# Bounds from the two-particle reduced Hamiltonian: 8 electrons in 6 orbitals of azomethane with its C4–H10 bond stretched to 1.25 Å

Azomethane (C₂H₆N₂, SMILES C/N=N/C, with its heavy atoms numbered from the left), with its C4–H10 bond stretched from 1.09 to 1.25 Å. We keep 8 electrons in 6 localized RHF/6-31G* orbitals, and freeze the other 24. Filled in the mean field: 1 = sp(N3), 2 = sp(N2), 3 = π(N2–N3), 4 = σ(C4–H10). Empty: 5 = σ*(C4–H10), 6 = π*(N2–N3).

H = Σ h_pq E_pq + ½ Σ (pq|rs) (E_pq E_rs − δ_qr E_ps), where E_pq = a†_p↑ a_q↑ + a†_p↓ a_q↓. It is defined by these rounded integrals, in units of 5 millihartree, with h_pq = h_qp and (pq|rs) = (qp|rs) = (rs|pq). Any others are zero.
h11 = −662, h22 = −661, h33 = −662, h44 = −536, h55 = −399, h66 = −615, h12 = 23, h14 = 14, h15 = −15, h24 = −2, h25 = −6, h36 = 8, h45 = −29
(11|11) = 154, (11|22) = 58, (11|33) = 93, (11|44) = 48, (11|55) = 51, (11|66) = 100, (22|22) = 155, (22|33) = 93, (22|44) = 48, (22|55) = 46, (22|66) = 101, (33|33) = 106, (33|44) = 49, (33|55) = 49, (33|66) = 108, (44|44) = 128, (44|55) = 120, (44|66) = 49, (55|55) = 121, (55|66) = 50, (66|66) = 116
(12|12) = 1, (13|13) = 7, (15|15) = 2, (16|16) = 9, (23|23) = 6, (26|26) = 9, (36|36) = 34, (45|45) = 32
(11|12) = −1, (11|14) = −1, (11|15) = 12, (11|25) = 1, (11|36) = −31, (11|45) = 8, (22|12) = −1, (22|14) = −1, (22|15) = 1, (22|24) = 1, (22|25) = 5, (22|36) = 31, (22|45) = 1, (33|12) = −2, (33|14) = −1, (33|15) = 5, (33|25) = 2, (33|45) = 5, (44|15) = −6, (44|24) = −1, (44|25) = −2, (44|36) = −4, (55|15) = −6, (55|24) = −1, (55|25) = −2, (55|36) = −5, (55|45) = −1, (66|12) = −2, (66|14) = −1, (66|15) = 6, (66|25) = 2, (66|45) = 6
(13|16) = −8, (14|45) = −3, (15|36) = −3, (15|45) = 1, (16|26) = −1, (16|56) = 1, (23|26) = 8, (24|45) = −1, (25|36) = 2, (25|45) = −1, (36|45) = −3

Proved bounds are rounded outwards, and the gaps between them come from the printed numbers. Means, estimates and other approximate numbers below are rounded one at a time, so a list of them can miss its exact total in the last digit, and one that shows as zero may just be small. The bounds and gains that are used to compare choices come from unrounded coefficients, so a proof with rounded ones can differ from them. Choices that are combined are tuned again together, so their gains do not simply add.

The aim is to bound the lowest energy E of 8 electrons from below, with a proof that diagonalizes only a two-particle matrix.

## A trial state

H is small enough to diagonalize numerically, so we use the ground state and its energy to choose a short trial state, allowing up to nine configurations and 36 determinants in all. For an upper bound, mix these configurations, where |222200⟩ means a†_1↑ a†_1↓ a†_2↑ a†_2↓ a†_3↑ a†_3↓ a†_4↑ a†_4↓ acting on the vacuum, and so on:
φ1 = |222200⟩
φ2 = |220202⟩
φ3 = |222020⟩
φ4 = |202202⟩
φ5 = |220022⟩
φ6 = |022202⟩
The determinant |222200⟩ has the energy −2·662 − 2·661 − 2·662 − 2·536 + 154 + 155 + 106 + 128 + 4·58 + 4·93 + 4·48 + 4·93 + 4·48 + 4·49 − 2·1 − 2·7 − 2·6 = −2971. By the Slater–Condon rules, the lower triangle of ⟨φi|H + 2971|φj⟩ is
φ1: 0
φ2: 34, 154
φ3: 32, 0, 267
φ4: 9, 6, 0, 213
φ5: 0, 32, 34, 0, 425
φ6: 9, 7, 0, 1, 0, 222
Take ψ = 50 φ1 − 10 φ2 − 6 φ3 − 2 φ4 + φ5 − 2 φ6. Then ⟨ψ|H + 2971|ψ⟩ = −30143 and ⟨ψ|ψ⟩ = 2645, so E ≤ −2971 − 30143/2645 ≤ −2982.39.

## Putting every pair in the lowest pair state

Each of N particles belongs to N − 1 pairs, so H is the sum over all pairs of M/(N − 1), where M = h(1) + h(2) + (N − 1) v(1, 2) is Coleman's reduced Hamiltonian for two particles, and v is the repulsion. If M's lowest eigenvalue is m, then M − m is a sum of projectors on pair states, each of which contributes the square of an operator that removes a pair. There are N(N − 1)/2 pairs, so E ≥ N m/2.

Write s12 for the singlet pair state of orbitals 1 and 2, t12 for their triplets, and so on. The diagonal of M is 2 h_pp + (N − 1)(pp|pp) for s_pp, and h_pp + h_qq + (N − 1)((pp|qq) ± (pq|pq)) for s_pq and t_pq. All eigenvalues below include the off-diagonal elements too, and were bounded in exact arithmetic.

With N = 8 electrons, the diagonal is
s11 −246, s12 −910, s13 −624, s14 −862, s15 −690, s16 −514, s22 −237, s23 −630, s24 −861, s25 −738, s26 −506, s33 −582, s34 −855, s35 −718, s36 −283, s44 −176, s45 129, s46 −808, s55 49, s56 −664, s66 −418
t12 −924, t13 −722, t14 −862, t15 −718, t16 −640, t23 −714, t24 −861, t25 −738, t26 −632, t34 −855, t35 −718, t36 −759, t45 −319, t46 −808, t56 −664
Its lowest singlet and triplet eigenvalues are at least −913.78 and −924.95, so E ≥ −4·924.95 = −3699.8.

The same can be done with the 4 holes. The completely filled state has the energy −2238. Holes repel each other as electrons do, and their one-particle matrix is minus the Fock matrix of that state, h′_pq = −h_pq − Σ_r (2 (pq|rr) − (pr|rq)):
h′11 = −173, h′22 = −170, h′33 = −181, h′44 = −188, h′55 = −320, h′66 = −265, h′12 = −14, h′14 = −6, h′15 = −5, h′24 = 3, h′25 = −4, h′36 = 10, h′45 = −10

With N = 4 holes, the diagonal is
s11 116, s12 −166, s13 −54, s14 −217, s15 −334, s16 −111, s22 125, s23 −54, s24 −214, s25 −352, s26 −105, s33 −44, s34 −222, s35 −354, s36 −20, s44 8, s45 −52, s46 −306, s55 −277, s56 −435, s66 −182
t12 −172, t13 −96, t14 −217, t15 −346, t16 −165, t23 −90, t24 −214, t25 −352, t26 −159, t34 −222, t35 −354, t36 −224, t45 −244, t46 −306, t56 −435
Its lowest singlet and triplet eigenvalues are at least −437.01 and −436.7, so E ≥ −2238 − 2·437.01 = −3112.02.

Holes do better, so go on with holes. The bound is still about 129.6 below the upper bound.

## Limits on how the pairs can be distributed

From now on let s12 and t12 also stand for the mean numbers of hole pairs in those states, and n1 for the mean number of holes in orbital 1. Counting pairs gives 3 n1 = 2 s11 + Σ_q (s1q + t1q), over q ≠ 1. The bound lets all 6 pairs sit in one state, which fermions can't do. None of these quantities can be negative:
- 3 − Σ s, summed over all singlet states, which is half the excess of the total spin squared over its least value.
- 1 − n_p + s_pp, 2 − n_p − n_q + 2 s_pq and 6 − 3 n_p − 3 n_q + 2 t_pq, from squaring the operators that add a pair of holes (the D condition).
- n_p − 2 s_pp, n_p + s_pq − t_pq and 3 n_p − 3 s_pq − t_pq, from squaring the operators that flip a spin in p, or move a particle from p to q without or with a spin matrix (the G condition).
Subtracting any positive multiples of them from H only lowers it, and changes only the diagonal of M and a constant. Subtracting x s_pq or x t_pq lowers that element by 3x, and subtracting x n_p lowers each element by x for each of its particles in p.

Optimizing all 103 quantities together shows that they could raise the bound to about −2999.69 (computed, not proved), and we look for a short proof that comes close to that. We add a few quantities at a time, and stop when the rest would close little of the gap to the upper bound.

## Round 1

The bound so far would be reached by about these numbers of pairs, after sharing out any under 0.1 among the rest:
s56 = 6
They imply n ≈ (0.00, 0.00, 0.00, 0.00, 2.00, 2.00), against (0.00, 0.00, 0.08, 0.03, 1.97, 1.92) in ψ. By itself a quantity can help only if it is negative for these numbers, and it can be used most heavily if it is nearly zero in ψ. Each table has a selection of the quantities not yet subtracted. Of those that are clearly negative, it has up to seven that are most negative compared with their effect on M, and any with Σ s. Of those that are clearly positive, it has the one that is smallest in ψ. The last column is what each quantity would add alone, with the best multiples (computed, not proved).

| quantity | for these numbers | in ψ | gain |
| --- | --- | --- | --- |
| 3 − Σ s | −3.00 | 0.00 | 0.3 |
| 1 − n5 + s55 | −1.00 | 0.01 | 59.8 |
| n5 − 2 s55 | 2.00 | 0.00 | 0.0 |
| 1 − n6 + s66 | −1.00 | 0.04 | 62.4 |
| 6 − 3 n5 − 3 n6 + 2 t56 | −6.00 | 0.00 | 0.3 |
| 3 n5 − 3 s56 − t56 | −12.00 | 0.24 | 0.6 |
| 3 n6 − 3 s56 − t56 | −12.00 | 0.08 | 0.6 |

Optimizing these together, and leaving out those that add little, leads us to subtract
170.9(1 − n5 + s55) + 59(n5 − 2 s55) + 49.6(1 − n6 + s66)

This leaves the constant 220.5 to pay, and the diagonal of M becomes
s11 116, s12 −166, s13 −54, s14 −217, s15 −222.1, s16 −61.4, s22 125, s23 −54, s24 −214, s25 −240.1, s26 −55.4, s33 −44, s34 −222, s35 −242.1, s36 29.6, s44 8, s45 59.9, s46 −256.4, s55 −211.9, s56 −273.5, s66 −231.6
t12 −172, t13 −96, t14 −217, t15 −234.1, t16 −115.4, t23 −90, t24 −214, t25 −240.1, t26 −109.4, t34 −222, t35 −242.1, t36 −174.4, t45 −132.1, t46 −256.4, t56 −273.5
Its lowest singlet and triplet eigenvalues are at least −279.37 and −278.99, so E ≥ −2238 − 2·279.37 − 220.5 = −3017.24.

## Round 2

The bound so far would be reached by about these numbers of pairs, after sharing out any under 0.1 among the rest:
s15 = 0.75, s25 = 0.44, s46 = 0.41, s55 = 1.06, s56 = 3.04, s66 = 0.3
They imply n ≈ (0.25, 0.15, 0.00, 0.14, 2.12, 1.35).

| quantity | for these numbers | in ψ | gain |
| --- | --- | --- | --- |
| 3 − Σ s | −3.00 | 0.00 | 0.4 |
| n1 − 2 s11 | 0.25 | 0.00 | 0.0 |
| 6 − 3 n1 − 3 n5 + 2 t15 | −1.10 | 0.08 | 5.5 |
| 3 n1 − 3 s15 − t15 | −1.50 | 0.00 | 6.7 |
| 3 n2 − 3 s25 − t25 | −0.88 | 0.00 | 4.1 |
| 6 − 3 n5 − 3 n6 + 2 t56 | −4.40 | 0.00 | 0.3 |
| 3 n5 − 3 s56 − t56 | −2.77 | 0.24 | 0.2 |
| 3 n6 − 3 s56 − t56 | −5.07 | 0.08 | 0.4 |

Optimizing these together with the ones subtracted earlier, and leaving out those that add little, leads us to subtract, in all,
93.6(1 − n5 + s55) + 25.9(n5 − 2 s55) + 68.9(1 − n6 + s66) + 2.4(6 − 3 n1 − 3 n5 + 2 t15) + 15.1(3 n1 − 3 s15 − t15) + 19(3 n2 − 3 s25 − t25)

This leaves the constant 176.9 to pay, and the diagonal of M becomes
s11 39.8, s12 −261.1, s13 −92.1, s14 −255.1, s15 −161.3, s16 −80.2, s22 11, s23 −111, s24 −271, s25 −163.1, s26 −93.1, s33 −44, s34 −222, s35 −279.1, s36 48.9, s44 8, s45 22.9, s46 −237.1, s55 −252.6, s56 −291.2, s66 −250.9
t12 −267.1, t13 −134.1, t14 −255.1, t15 −278.3, t16 −134.2, t23 −147, t24 −271, t25 −277.1, t26 −147.1, t34 −222, t35 −279.1, t36 −155.1, t45 −169.1, t46 −237.1, t56 −291.2
Its lowest singlet and triplet eigenvalues are at least −295.37 and −295.22, so E ≥ −2238 − 2·295.37 − 176.9 = −3005.64.

## Round 3

The bound so far would be reached by about these numbers of pairs, after sharing out any under 0.1 among the rest:
s35 = 0.12, s55 = 1.11, s56 = 3.91, s66 = 0.64, t15 = 0.22
They imply n ≈ (0.07, 0.00, 0.04, 0.00, 2.16, 1.73).

| quantity | for these numbers | in ψ | gain |
| --- | --- | --- | --- |
| 3 − Σ s | −2.78 | 0.00 | 0.3 |
| n1 − 2 s11 | 0.07 | 0.00 | 0.0 |
| 6 − 3 n2 − 3 n5 + 2 t25 | −0.47 | 0.08 | 0.0 |
| 6 − 3 n3 − 3 n5 + 2 t35 | −0.59 | 0.08 | 0.7 |
| 6 − 3 n4 − 3 n5 + 2 t45 | −0.47 | 0.00 | 2.6 |
| 6 − 3 n5 − 3 n6 + 2 t56 | −5.66 | 0.00 | 0.3 |
| 3 n5 − 3 s56 − t56 | −5.26 | 0.24 | 0.3 |
| 3 n6 − 3 s56 − t56 | −6.54 | 0.08 | 0.4 |

Optimizing these together with the ones subtracted earlier, and leaving out those that add little, leads us to subtract, in all,
47.2(1 − n5 + s55) + 64.7(1 − n6 + s66) + 19(3 n1 − 3 s15 − t15) + 18.3(3 n2 − 3 s25 − t25) + 11.3(6 − 3 n4 − 3 n5 + 2 t45) + 0.1(3 n6 − 3 s56 − t56)

This leaves the constant 179.7 to pay, and the diagonal of M becomes
s11 2, s12 −277.9, s13 −111, s14 −240.1, s15 −138.9, s16 −103.6, s22 15.2, s23 −108.9, s24 −235, s25 −161.1, s26 −95.5, s33 −44, s34 −188.1, s35 −272.9, s36 44.4, s44 75.8, s45 63, s46 −207.7, s55 −256.4, s56 −288.6, s66 −247.3
t12 −283.9, t13 −153, t14 −240.1, t15 −264.9, t16 −157.6, t23 −144.9, t24 −235, t25 −270.9, t26 −149.5, t34 −188.1, t35 −272.9, t36 −159.6, t45 −196.8, t46 −207.7, t56 −289.2
Its lowest singlet and triplet eigenvalues are at least −292.45 and −292.45, so E ≥ −2238 − 2·292.45 − 179.7 = −3002.6.

## Round 4

This round allows every quantity subtracted earlier, including any since left out. With those, the best bound would be reached by about these numbers of pairs, after sharing out any under 0.1 among the rest:
s33 = 0.13, s55 = 0.99, s56 = 0.89, s66 = 0.86, t56 = 3.13
They imply n ≈ (0.00, 0.00, 0.09, 0.00, 2.00, 1.91).

| quantity | for these numbers | in ψ | gain |
| --- | --- | --- | --- |
| 3 − Σ s | 0.13 | 0.00 | 0.0 |
| n3 − 2 s33 | −0.17 | 0.00 | 2.2 |
| 2 − n3 − n5 + 2 s35 | −0.09 | 0.03 | 0.0 |
| 6 − 3 n3 − 3 n5 + 2 t35 | −0.26 | 0.08 | 0.0 |
| 2 − n5 − n6 + 2 s56 | −0.13 | 0.00 | 0.4 |
| n5 + s56 − t56 | −0.24 | 0.08 | 1.2 |
| n6 + s56 − t56 | −0.33 | 0.03 | 1.8 |

Optimizing these together with the ones subtracted earlier, and leaving out those that add little, leads us to subtract, in all,
27.9(n3 − 2 s33) + 56(1 − n5 + s55) + 34.6(1 − n6 + s66) + 16(3 n1 − 3 s15 − t15) + 20(3 n2 − 3 s25 − t25) + 10.7(6 − 3 n4 − 3 n5 + 2 t45) + 6.8(n6 + s56 − t56) + 6.9(3 n6 − 3 s56 − t56)

This leaves the constant 154.8 to pay, and the diagonal of M becomes
s11 20, s12 −274, s13 −129.9, s14 −232.9, s15 −149.9, s16 −151.9, s22 5, s23 −141.9, s24 −241.9, s25 −143.9, s26 −157.9, s33 67.6, s34 −217.8, s35 −293.8, s36 −40.8, s44 72.2, s45 68.2, s46 −266.8, s55 −268.8, s56 −298.1, s66 −271.6
t12 −280, t13 −171.9, t14 −232.9, t15 −257.9, t16 −205.9, t23 −177.9, t24 −241.9, t25 −263.9, t26 −211.9, t34 −217.8, t35 −293.8, t36 −244.8, t45 −188, t46 −266.8, t56 −298.7
Its lowest singlet and triplet eigenvalues are at least −303.56 and −303.4, so E ≥ −2238 − 2·303.56 − 154.8 = −2999.92.

## Where the slack is

As we saw, all the quantities together give about −2999.69. They only change the diagonal of M. The full D, Q and G conditions, whose squares also mix different orbitals, would give about −2982.82 with the same limit on the spin (both computed, not proved).

The lower bound is at most 17.53 below the upper bound. Evaluating each nonnegative part in ψ shows where that slack lies.

| part | slack |
| --- | --- |
| 27.9(n3 − 2 s33) | 0.00 |
| 56(1 − n5 + s55) | 0.78 |
| 34.6(1 − n6 + s66) | 1.43 |
| 16(3 n1 − 3 s15 − t15) | 0.00 |
| 20(3 n2 − 3 s25 − t25) | 0.00 |
| 10.7(6 − 3 n4 − 3 n5 + 2 t45) | 0.00 |
| 6.8(n6 + s56 − t56) | 0.19 |
| 6.9(3 n6 − 3 s56 − t56) | 0.56 |
| the pairs above the lowest eigenvalue of M | 14.57 |

## Result

So −2999.92 ≤ E ≤ −2982.39 is proved for this Hamiltonian. The window is 17.53 wide (about 88 millihartree). Diagonalizing in floating point gives E ≈ −2982.72, which isn't part of the proof.

# The same method for 8 electrons in 6 orbitals of azomethane with its C4–H10 bond stretched to 1.65 Å

Azomethane (C₂H₆N₂, SMILES C/N=N/C, with its heavy atoms numbered from the left), with its C4–H10 bond stretched from 1.09 to 1.65 Å. Bond lengths in Å: N2–N3 1.24. We keep 8 electrons in 6 localized RHF/6-31G* orbitals, and freeze the other 24. Filled in the mean field: 1 = sp(N3), 2 = sp(N2), 3 = π(N2–N3), 4 = σ(C4–H10). Empty: 5 = σ*(C4–H10), 6 = π*(N2–N3). Only the repulsion integrals that round to at least 20 millihartree in size are kept, and the mean field of the others is included in h.

H = Σ h_pq E_pq + ½ Σ (pq|rs) (E_pq E_rs − δ_qr E_ps), where E_pq = a†_p↑ a_q↑ + a†_p↓ a_q↓. It is defined by these rounded integrals, in units of 5 millihartree, with h_pq = h_qp and (pq|rs) = (qp|rs) = (rs|pq). Any others are zero.
h11 = −660, h22 = −660, h33 = −658, h44 = −475, h55 = −409, h66 = −610, h12 = 15, h14 = 11, h15 = −19, h24 = −5, h25 = −5, h45 = −34
(11|11) = 153, (11|22) = 58, (11|33) = 93, (11|44) = 45, (11|55) = 51, (11|66) = 99, (22|22) = 155, (22|33) = 93, (22|44) = 46, (22|55) = 46, (22|66) = 101, (33|33) = 106, (33|44) = 46, (33|55) = 48, (33|66) = 108, (44|44) = 106, (44|55) = 103, (44|66) = 46, (55|55) = 108, (55|66) = 49, (66|66) = 116
(13|13) = 7, (15|15) = 4, (16|16) = 9, (23|23) = 6, (26|26) = 10, (36|36) = 34, (45|45) = 32
(11|15) = 16, (11|36) = −31, (11|45) = 10, (22|25) = 5, (22|36) = 31, (33|15) = 7, (33|45) = 7, (44|15) = −7, (55|15) = −7, (55|36) = −5, (66|15) = 8, (66|45) = 7
(13|16) = −8, (14|45) = −4, (15|36) = −4, (23|26) = 8, (36|45) = −4

The aim is to bound the lowest energy E of 8 electrons from below, with a proof that diagonalizes only a two-particle matrix.

## A trial state

H is small enough to diagonalize numerically, so we use the ground state and its energy to choose a short trial state, allowing up to nine configurations and 36 determinants in all. For an upper bound, mix these configurations, where |↑2↑2↓↓⟩ means a†_1↑ a†_2↑ a†_2↓ a†_3↑ a†_4↑ a†_4↓ a†_5↓ a†_6↓ acting on the vacuum, and so on:
φ1 = |222200⟩
φ2 = |220202⟩
φ3 = |222020⟩
φ4 = |220022⟩
φ5 = |202202⟩
φ6 = |022202⟩
φ7 = |↑2↑2↓↓⟩ − |↑2↓2↓↑⟩ − |↓2↑2↑↓⟩ + |↓2↓2↑↑⟩
The determinant |222200⟩ has the energy −2·660 − 2·660 − 2·658 − 2·475 + 153 + 155 + 106 + 106 + 4·58 + 4·93 + 4·45 + 4·93 + 4·46 + 4·46 − 2·7 − 2·6 = −2888. By the Slater–Condon rules, the lower triangle of ⟨φi|H + 2888|φj⟩ is
φ1: 0
φ2: 34, 150
φ3: 32, 0, 158
φ4: 0, 32, 34, 312
φ5: 10, 6, 0, 0, 211
φ6: 9, 7, 0, 0, 0, 225
φ7: 16, 16, 0, 0, 0, 0, 928
Take ψ = 50 φ1 − 11 φ2 − 10 φ3 + 2 φ4 − 2 φ5 − 2 φ6 − φ7. Then ⟨ψ|H + 2888|ψ⟩ = −38774 and ⟨ψ|ψ⟩ = 2737, so E ≤ −2888 − 38774/2737 ≤ −2902.16.

## Putting every pair in the lowest pair state

All eigenvalues below include the off-diagonal elements too, and were bounded in exact arithmetic.

With N = 8 electrons, the diagonal is
s11 −249, s12 −914, s13 −618, s14 −820, s15 −684, s16 −514, s22 −235, s23 −625, s24 −813, s25 −747, s26 −493, s33 −574, s34 −811, s35 −731, s36 −274, s44 −208, s45 61, s46 −763, s55 −62, s56 −676, s66 −408
t12 −914, t13 −716, t14 −820, t15 −740, t16 −640, t23 −709, t24 −813, t25 −747, t26 −633, t34 −811, t35 −731, t36 −750, t45 −387, t46 −763, t56 −676
Its lowest singlet and triplet eigenvalues are at least −919.01 and −916.99, so E ≥ −4·919.01 = −3676.04.

The same can be done with the 4 holes. The completely filled state has the energy −2276. Holes repel each other as electrons do, and their one-particle matrix is minus the Fock matrix of that state, h′_pq = −h_pq − Σ_r (2 (pq|rr) − (pr|rq)):
h′11 = −165, h′22 = −167, h′33 = −177, h′44 = −171, h′55 = −257, h′66 = −259, h′12 = −15, h′14 = −11, h′15 = −10, h′24 = 5, h′36 = 10, h′45 = −14

With N = 4 holes, the diagonal is
s11 129, s12 −158, s13 −42, s14 −201, s15 −257, s16 −100, s22 131, s23 −47, s24 −200, s25 −286, s26 −93, s33 −36, s34 −210, s35 −290, s36 −10, s44 −24, s45 −23, s46 −292, s55 −190, s56 −369, s66 −170
t12 −158, t13 −84, t14 −201, t15 −281, t16 −154, t23 −83, t24 −200, t25 −286, t26 −153, t34 −210, t35 −290, t36 −214, t45 −215, t46 −292, t56 −369
Its lowest singlet and triplet eigenvalues are at least −371.73 and −372.04, so E ≥ −2276 − 2·372.04 = −3020.08.

Holes do better, so go on with holes. The bound is still about 117.9 below the upper bound.

## Limits on how the pairs can be distributed

From now on let s12 and t12 also stand for the mean numbers of hole pairs in those states, and n1 for the mean number of holes in orbital 1. Counting pairs gives 3 n1 = 2 s11 + Σ_q (s1q + t1q), over q ≠ 1. None of these quantities can be negative:
- 3 − Σ s, summed over all singlet states, which is half the excess of the total spin squared over its least value.
- 1 − n_p + s_pp, 2 − n_p − n_q + 2 s_pq and 6 − 3 n_p − 3 n_q + 2 t_pq, from squaring the operators that add a pair of holes (the D condition).
- n_p − 2 s_pp, n_p + s_pq − t_pq and 3 n_p − 3 s_pq − t_pq, from squaring the operators that flip a spin in p, or move a particle from p to q without or with a spin matrix (the G condition).
Subtracting x s_pq or x t_pq lowers that element by 3x, and subtracting x n_p lowers each element by x for each of its particles in p.

Optimizing all 103 quantities together shows that they could raise the bound to about −2929.49 (computed, not proved), and we look for a short proof that comes close to that.

## Round 1

The bound so far would be reached by about these numbers of pairs, after sharing out any under 0.1 among the rest:
t56 = 6
They imply n ≈ (0.00, 0.00, 0.00, 0.00, 2.00, 2.00), against (0.00, 0.00, 0.09, 0.08, 1.92, 1.90) in ψ. The last column is what each quantity would add alone, with the best multiples (computed, not proved).

| quantity | for these numbers | in ψ | gain |
| --- | --- | --- | --- |
| 3 − Σ s | 3.00 | 0.00 | 0.0 |
| 1 − n5 + s55 | −1.00 | 0.04 | 57.5 |
| 1 − n6 + s66 | −1.00 | 0.05 | 67.1 |
| 2 − n5 − n6 + 2 s56 | −2.00 | 0.00 | 0.1 |
| n5 + s56 − t56 | −4.00 | 0.09 | 0.2 |
| n6 + s56 − t56 | −4.00 | 0.07 | 0.2 |

Optimizing these together, and leaving out those that add little, leads us to subtract
7.8(3 − Σ s) + 33.4(1 − n5 + s55) + 65.2(1 − n6 + s66) + 4.4(n6 + s56 − t56)

This leaves the constant 122 to pay, and the diagonal of M becomes
s11 152.4, s12 −134.6, s13 −18.6, s14 −177.6, s15 −200.2, s16 −15.8, s22 154.4, s23 −23.6, s24 −176.6, s25 −229.2, s26 −8.8, s33 −12.6, s34 −186.6, s35 −233.2, s36 74.2, s44 −0.6, s45 33.8, s46 −207.8, s55 −200, s56 −264.6, s66 −220.6
t12 −158, t13 −84, t14 −201, t15 −247.6, t16 −93.2, t23 −83, t24 −200, t25 −252.6, t26 −92.2, t34 −210, t35 −256.6, t36 −153.2, t45 −181.6, t46 −231.2, t56 −261.6
Its lowest singlet and triplet eigenvalues are at least −269.02 and −269.02, so E ≥ −2276 − 2·269.02 − 122 = −2936.04.

## Round 2

The bound so far would be reached by about these numbers of pairs, after sharing out any under 0.1 among the rest:
s15 = 0.66, s25 = 0.12, s55 = 0.97, s56 = 0.84, s66 = 0.32, t34 = 0.24, t35 = 0.26, t46 = 0.37, t56 = 2.22
They imply n ≈ (0.22, 0.04, 0.17, 0.20, 2.01, 1.36).

| quantity | for these numbers | in ψ | gain |
| --- | --- | --- | --- |
| n4 − 2 s44 | 0.20 | 0.00 | 0.0 |
| 6 − 3 n1 − 3 n5 + 2 t15 | −0.70 | 0.23 | 0.3 |
| 3 n1 − 3 s15 − t15 | −1.32 | 0.00 | 5.6 |
| 2 − n3 − n5 + 2 s35 | −0.18 | 0.07 | 0.1 |
| 2 − n4 − n5 + 2 s45 | −0.22 | 0.00 | 0.9 |
| 6 − 3 n4 − 3 n5 + 2 t45 | −0.65 | 0.00 | 0.9 |
| n4 + s46 − t46 | −0.17 | 0.00 | 0.1 |
| 3 n6 − 3 s56 − t56 | −0.67 | 0.22 | 0.4 |

Optimizing these together with the ones subtracted earlier, and leaving out those that add little, leads us to subtract, in all,
33.5(1 − n5 + s55) + 61.5(1 − n6 + s66) + 14.2(3 n1 − 3 s15 − t15) + 0.1(n6 + s56 − t56)

This leaves the constant 95 to pay, and the diagonal of M becomes
s11 43.8, s12 −200.6, s13 −84.6, s14 −243.6, s15 −138.3, s16 −81.2, s22 131, s23 −47, s24 −200, s25 −252.5, s26 −31.6, s33 −36, s34 −210, s35 −256.5, s36 51.4, s44 −24, s45 10.5, s46 −230.6, s55 −223.5, s56 −274.4, s66 −231.7
t12 −200.6, t13 −126.6, t14 −243.6, t15 −247.5, t16 −135.2, t23 −83, t24 −200, t25 −252.5, t26 −91.6, t34 −210, t35 −256.5, t36 −152.6, t45 −181.5, t46 −230.6, t56 −273.8
Its lowest singlet and triplet eigenvalues are at least −279.75 and −279.75, so E ≥ −2276 − 2·279.75 − 95 = −2930.5.

## Where the slack is

As we saw, all the quantities together give about −2929.49. They only change the diagonal of M. The full D, Q and G conditions, whose squares also mix different orbitals, would give about −2902.76 with the same limit on the spin (both computed, not proved).

The lower bound is at most 28.34 below the upper bound.

| part | slack |
| --- | --- |
| 33.5(1 − n5 + s55) | 1.27 |
| 61.5(1 − n6 + s66) | 2.99 |
| 14.2(3 n1 − 3 s15 − t15) | 0.00 |
| 0.1(n6 + s56 − t56) | 0.01 |
| the pairs above the lowest eigenvalue of M | 24.06 |
| rounding of the total and of the rows above | 0.01 |

## Result

So −2930.50 ≤ E ≤ −2902.16 is proved for this Hamiltonian. The window is 28.34 wide (about 142 millihartree). Diagonalizing in floating point gives E ≈ −2902.55, which isn't part of the proof.

# The same method for 8 electrons in 6 orbitals of azomethane with its C4–H10 bond stretched to 1.95 Å

Azomethane (C₂H₆N₂, SMILES C/N=N/C, with its heavy atoms numbered from the left), with its C4–H10 bond stretched from 1.09 to 1.95 Å. Bond lengths in Å: N2–N3 1.24. We keep 8 electrons in 6 localized RHF/6-31G* orbitals, and freeze the other 24. Filled in the mean field: 1 = sp(N3), 2 = sp(N2), 3 = π(N2–N3), 4 = σ(C4–H10). Empty: 5 = σ*(C4–H10), 6 = π*(N2–N3). Only the repulsion integrals that round to at least 20 millihartree in size are kept, and the mean field of the others is included in h.

H = Σ h_pq E_pq + ½ Σ (pq|rs) (E_pq E_rs − δ_qr E_ps), where E_pq = a†_p↑ a_q↑ + a†_p↓ a_q↓. It is defined by these rounded integrals, in units of 5 millihartree, with h_pq = h_qp and (pq|rs) = (qp|rs) = (rs|pq). Any others are zero.
h11 = −657, h22 = −657, h33 = −655, h44 = −441, h55 = −407, h66 = −607, h12 = 15, h14 = 11, h15 = −24, h24 = −4, h25 = −6, h45 = −38
(11|11) = 151, (11|22) = 57, (11|33) = 94, (11|44) = 44, (11|55) = 52, (11|66) = 98, (22|22) = 156, (22|33) = 92, (22|44) = 45, (22|55) = 45, (22|66) = 102, (33|33) = 106, (33|44) = 44, (33|55) = 48, (33|66) = 108, (44|44) = 95, (44|55) = 94, (44|66) = 44, (55|55) = 101, (55|66) = 49, (66|66) = 116
(13|13) = 7, (15|15) = 5, (16|16) = 9, (23|23) = 6, (26|26) = 10, (36|36) = 34, (45|45) = 32
(11|15) = 18, (11|36) = −31, (11|45) = 11, (22|25) = 6, (22|36) = 31, (33|15) = 8, (33|45) = 8, (44|15) = −8, (55|15) = −7, (55|36) = −5, (66|15) = 9, (66|45) = 8
(13|16) = −8, (14|45) = −5, (15|36) = −4, (23|26) = 8, (36|45) = −4

The aim is to bound the lowest energy E of 8 electrons from below, with a proof that diagonalizes only a two-particle matrix.

## A trial state

H is small enough to diagonalize numerically, so we use the ground state and its energy to choose a short trial state, allowing up to nine configurations and 36 determinants in all. For an upper bound, mix these configurations, where |↑2↑2↓↓⟩ means a†_1↑ a†_2↑ a†_2↓ a†_3↑ a†_4↑ a†_4↓ a†_5↓ a†_6↓ acting on the vacuum, and so on:
φ1 = |222200⟩
φ2 = |222020⟩
φ3 = |220202⟩
φ4 = |220022⟩
φ5 = |202202⟩
φ6 = |022202⟩
φ7 = |↑2↑2↓↓⟩ − |↑2↓2↓↑⟩ − |↓2↑2↑↓⟩ + |↓2↓2↑↑⟩
φ8 = |22↑↑↓↓⟩ − |22↑↓↑↓⟩ − |22↓↑↓↑⟩ + |22↓↓↑↑⟩
The determinant |222200⟩ has the energy −2·657 − 2·657 − 2·655 − 2·441 + 151 + 156 + 106 + 95 + 4·57 + 4·94 + 4·44 + 4·92 + 4·45 + 4·44 − 2·7 − 2·6 = −2834. By the Slater–Condon rules, the lower triangle of ⟨φi|H + 2834|φj⟩ is
φ1: 0
φ2: 32, 112
φ3: 34, 0, 150
φ4: 0, 34, 32, 266
φ5: 10, 0, 6, 0, 210
φ6: 9, 0, 7, 0, 0, 227
φ7: 16, 0, 16, 0, 0, 0, 876
φ8: −16, −16, −16, −16, 0, 0, 44, 764
Take ψ = 100 φ1 − 26 φ2 − 21 φ3 + 6 φ4 − 4 φ5 − 3 φ6 − φ7 + φ8. Then ⟨ψ|H + 2834|ψ⟩ = −185405 and ⟨ψ|ψ⟩ = 11186, so E ≤ −2834 − 185405/11186 ≤ −2850.57.

## Putting every pair in the lowest pair state

All eigenvalues below include the off-diagonal elements too, and were bounded in exact arithmetic.

With N = 8 electrons, the diagonal is
s11 −257, s12 −915, s13 −605, s14 −790, s15 −665, s16 −515, s22 −222, s23 −626, s24 −783, s25 −749, s26 −480, s33 −568, s34 −788, s35 −726, s36 −268, s44 −217, s45 34, s46 −740, s55 −107, s56 −671, s66 −402
t12 −915, t13 −703, t14 −790, t15 −735, t16 −641, t23 −710, t24 −783, t25 −749, t26 −620, t34 −788, t35 −726, t36 −744, t45 −414, t46 −740, t56 −671
Its lowest singlet and triplet eigenvalues are at least −921 and −919.02, so E ≥ −4·921 = −3684.

The same can be done with the 4 holes. The completely filled state has the energy −2265. Holes repel each other as electrons do, and their one-particle matrix is minus the Fock matrix of that state, h′_pq = −h_pq − Σ_r (2 (pq|rr) − (pr|rq)):
h′11 = −163, h′22 = −165, h′33 = −176, h′44 = −164, h′55 = −233, h′66 = −258, h′12 = −15, h′14 = −11, h′15 = −10, h′24 = 4, h′36 = 10, h′45 = −16

With N = 4 holes, the diagonal is
s11 127, s12 −157, s13 −36, s14 −195, s15 −225, s16 −100, s22 138, s23 −47, s24 −194, s25 −263, s26 −87, s33 −34, s34 −208, s35 −265, s36 −8, s44 −43, s45 −19, s46 −290, s55 −163, s56 −344, s66 −168
t12 −157, t13 −78, t14 −195, t15 −255, t16 −154, t23 −83, t24 −194, t25 −263, t26 −147, t34 −208, t35 −265, t36 −212, t45 −211, t46 −290, t56 −344
Its lowest singlet and triplet eigenvalues are at least −347.94 and −348.43, so E ≥ −2265 − 2·348.43 = −2961.86.

Holes do better, so go on with holes. The bound is still about 111.3 below the upper bound.

## Limits on how the pairs can be distributed

From now on let s12 and t12 also stand for the mean numbers of hole pairs in those states, and n1 for the mean number of holes in orbital 1. Counting pairs gives 3 n1 = 2 s11 + Σ_q (s1q + t1q), over q ≠ 1. None of these quantities can be negative:
- 3 − Σ s, summed over all singlet states, which is half the excess of the total spin squared over its least value.
- 1 − n_p + s_pp, 2 − n_p − n_q + 2 s_pq and 6 − 3 n_p − 3 n_q + 2 t_pq, from squaring the operators that add a pair of holes (the D condition).
- n_p − 2 s_pp, n_p + s_pq − t_pq and 3 n_p − 3 s_pq − t_pq, from squaring the operators that flip a spin in p, or move a particle from p to q without or with a spin matrix (the G condition).
Subtracting x s_pq or x t_pq lowers that element by 3x, and subtracting x n_p lowers each element by x for each of its particles in p.

Optimizing all 103 quantities together shows that they could raise the bound to about −2883.84 (computed, not proved), and we look for a short proof that comes close to that.

## Round 1

The bound so far would be reached by about these numbers of pairs, after sharing out any under 0.1 among the rest:
t46 = 0.17, t56 = 5.83
They imply n ≈ (0.00, 0.00, 0.00, 0.06, 1.94, 2.00), against (0.00, 0.00, 0.09, 0.13, 1.87, 1.91) in ψ. The last column is what each quantity would add alone, with the best multiples (computed, not proved).

| quantity | for these numbers | in ψ | gain |
| --- | --- | --- | --- |
| 3 − Σ s | 3.00 | 0.00 | 0.0 |
| 1 − n5 + s55 | −0.94 | 0.06 | 35.1 |
| 1 − n6 + s66 | −1.00 | 0.04 | 64.7 |
| 2 − n4 − n6 + 2 s46 | −0.06 | 0.08 | 0.1 |
| n4 + s46 − t46 | −0.11 | 0.01 | 0.2 |
| 2 − n5 − n6 + 2 s56 | −1.94 | 0.01 | 0.2 |
| n5 + s56 − t56 | −3.89 | 0.08 | 0.3 |
| n6 + s56 − t56 | −3.83 | 0.12 | 0.3 |

Optimizing these together, and leaving out those that add little, leads us to subtract
31.9(1 − n5 + s55) + 51.7(1 − n6 + s66)

This leaves the constant 83.6 to pay, and the diagonal of M becomes
s11 127, s12 −157, s13 −36, s14 −195, s15 −193.1, s16 −48.3, s22 138, s23 −47, s24 −194, s25 −231.1, s26 −35.3, s33 −34, s34 −208, s35 −233.1, s36 43.7, s44 −43, s45 12.9, s46 −238.3, s55 −194.9, s56 −260.4, s66 −219.7
t12 −157, t13 −78, t14 −195, t15 −223.1, t16 −102.3, t23 −83, t24 −194, t25 −231.1, t26 −95.3, t34 −208, t35 −233.1, t36 −160.3, t45 −179.1, t46 −238.3, t56 −260.4
Its lowest singlet and triplet eigenvalues are at least −269.49 and −269.53, so E ≥ −2265 − 2·269.53 − 83.6 = −2887.66.

## Where the slack is

As we saw, all the quantities together give about −2883.84. They only change the diagonal of M. The full D, Q and G conditions, whose squares also mix different orbitals, would give about −2851.16 with the same limit on the spin (both computed, not proved).

The lower bound is at most 37.09 below the upper bound.

| part | slack |
| --- | --- |
| 31.9(1 − n5 + s55) | 2.03 |
| 51.7(1 − n6 + s66) | 2.32 |
| the pairs above the lowest eigenvalue of M | 32.73 |
| rounding of the total and of the rows above | 0.01 |

## Result

So −2887.66 ≤ E ≤ −2850.57 is proved for this Hamiltonian. The window is 37.09 wide (about 185 millihartree). Diagonalizing in floating point gives E ≈ −2850.91, which isn't part of the proof.